The ground-state spin of Fe₁₁ as a sawtooth chain of 5 triangles

All 11 sites are Fe³⁺ (s = 5/2). H = Σ J Sᵢ·Sⱼ over 15 bonds (model values, cm⁻¹):
J = 30 on 1–2, 2–3, 3–4, 4–5, 5–6, 6–7, 7–8, 8–9, 9–10, 10–11
J = 20 on 1–3, 3–5, 5–7, 7–9, 9–11
Without diagonalizing, which total spin from 1/2 to 55/2 has the least energy E(S)? M is the total Sᶻ.

Bounds are rounded outwards (lower ones down, upper ones up). Differences and the percentage come from the printed bounds.

Lieb–Mattis fails on the loop 1–2–3–1, with its 3 antiferromagnetic bonds. A best collinear state turns 2, 4, 6, 8, 10 down and frustrates 1–3, 3–5, 5–7, 7–9, 9–11, for an energy −2500 + 2×625 = −1250 and |M| = 5/2. A matrix-product state certifies E(3/2) ≤ −1690.7. Any sector with a lower bound above that is out.

Split H − 85M into solvable pieces, whose minima add up to a lower bound. S(A) sums the spins on the sites A, and a ⊗ b → c gives the sizes of two spins and of their sum. M′ is a piece's own M:
  10 S₁·S₂ − 35M′ is least at 5/2 ⊗ 5/2 → 3: 10×(−2.75) − 35×3 = −132.5; likewise S₁₀·S₁₁
  10 S₃·S(2,4) is least at 5/2 ⊗ 5 → 5/2: 10×(−15) = −150; likewise S₉·S(8,10)
  10 S₅·S(4,6) − 35M′ is least at 5/2 ⊗ 5 → 5/2: 10×(−15) − 35×(5/2) = −237.5; likewise S₇·S(6,8)
  10 S(1,2,3)² − 50M′ is least at spin 3/2: 10×3.75 − 50×(3/2) = −37.5; likewise S(9,10,11)²
  10 S(3,4,5)² − 35M′ is least at spin 3/2: 10×3.75 − 35×(3/2) = −15; likewise S(7,8,9)²
  10 S(5,6,7)² − 15M′ is least at spin 1/2: 10×0.75 − 15×(1/2) = 0
Bonds in several pieces get their full J: 20 + 10 = 30 on 1–2, 2–3, 3–4, 4–5, 5–6 (and bonds equivalent by symmetry). The pieces' fields total 50 + 35 = 85 on 1, 2, 3, 9, 10, 11; 2×35 = 70 on 4, 8; 2×35 + 15 = 85 on 5, 6, 7. The field missing on single spins costs at most 2×15×(5/2) = 75. Subtract the squares' s(s+1) terms, 1312.5. The sum is −2×132.5 − 2×150 − 2×237.5 − 2×37.5 − 2×15 − 75 − 1312.5 = −2532.5, so at M = S, E(S) ≥ −2532.5 + 85S. That reaches −1690.7 at S ≈ 9.90, and excludes S ≥ 21/2.

A moment bound minimizes ⟨H⟩ requiring only ⟨O†O⟩ ≥ 0 for spin polynomials O of a given degree (at degree 3, scalars and vectors on connected sites), and that S² acts as S(S+1) in the moments used. Optimality adds two facts about a sector's lowest state: ⟨[H, Sᵢ·Sⱼ×Sₖ]⟩ = 0, and ⟨[O, [H, O]]⟩ ≥ 0 for O = Σ c Sᵢ·Sⱼ. Certified bounds on E(S) (costs are for S = 3/2), with a dash where one wasn't run:
S | multiplets | degree 1 (30 moments, <0.1 s) ≥ | degree 2 (820, 0.6 s) ≥ | + optimality (820, 1 s) ≥ | + degree 3 (2480, 8 s) ≥ | trial ≤
1/2 | 727,650 | −1859.4 | −1722.4 | −1715.9 | −1703.3 | −1690.5
3/2 | 1,394,855 | −1859.4 | −1722.1 | −1715.4 | −1703.0 | −1690.7
5/2 | 1,949,156 | −1859.4 | −1717.6 | −1710.8 | −1698.8 | −1683.5
7/2 | 2,352,680 | −1859.4 | −1704.5 | −1698.2 | −1685.0 | –
9/2 | 2,586,220 | −1855.8 | −1681.3 | – | – | –
11/2 | 2,650,165 | −1842.1 | −1647.9 | – | – | –
13/2 | 2,562,406 | −1817.1 | −1604.1 | – | – | –
15/2 | 2,353,890 | −1780.6 | −1549.5 | – | – | –
17/2 | 2,062,830 | −1732.6 | −1483.7 | – | – | –
19/2 | 1,728,705 | −1673.1 | – | – | – | –
The spins not listed are already excluded.

Degree 1 removes S = 19/2; degree 2 removes S = 9/2 to 17/2; optimality removes none; degree 3 removes S = 7/2. E(3/2) is enclosed to 12.3 cm⁻¹ (0.73% of 1690.7). The bounds don't decide among S = 1/2, 3/2 and 5/2. The trial energy for S = 1/2 is 0.2 cm⁻¹ above that for 3/2, and E(1/2) is enclosed to 12.8.

Uncertified mean ⟨Sᶻᵢ⟩ at M = S = 3/2 in the last relaxation (trial state in brackets): 1.16 (1.17) on {1,11}, −0.41 (−0.41) on {2,10}, −0.40 (−0.38) on {3,9}, 0.56 (0.60) on {4,8}, −0.48 (−0.61) on {5,7}, 0.62 (0.75) on {6}. Over all sites they add up to M, apart from rounding.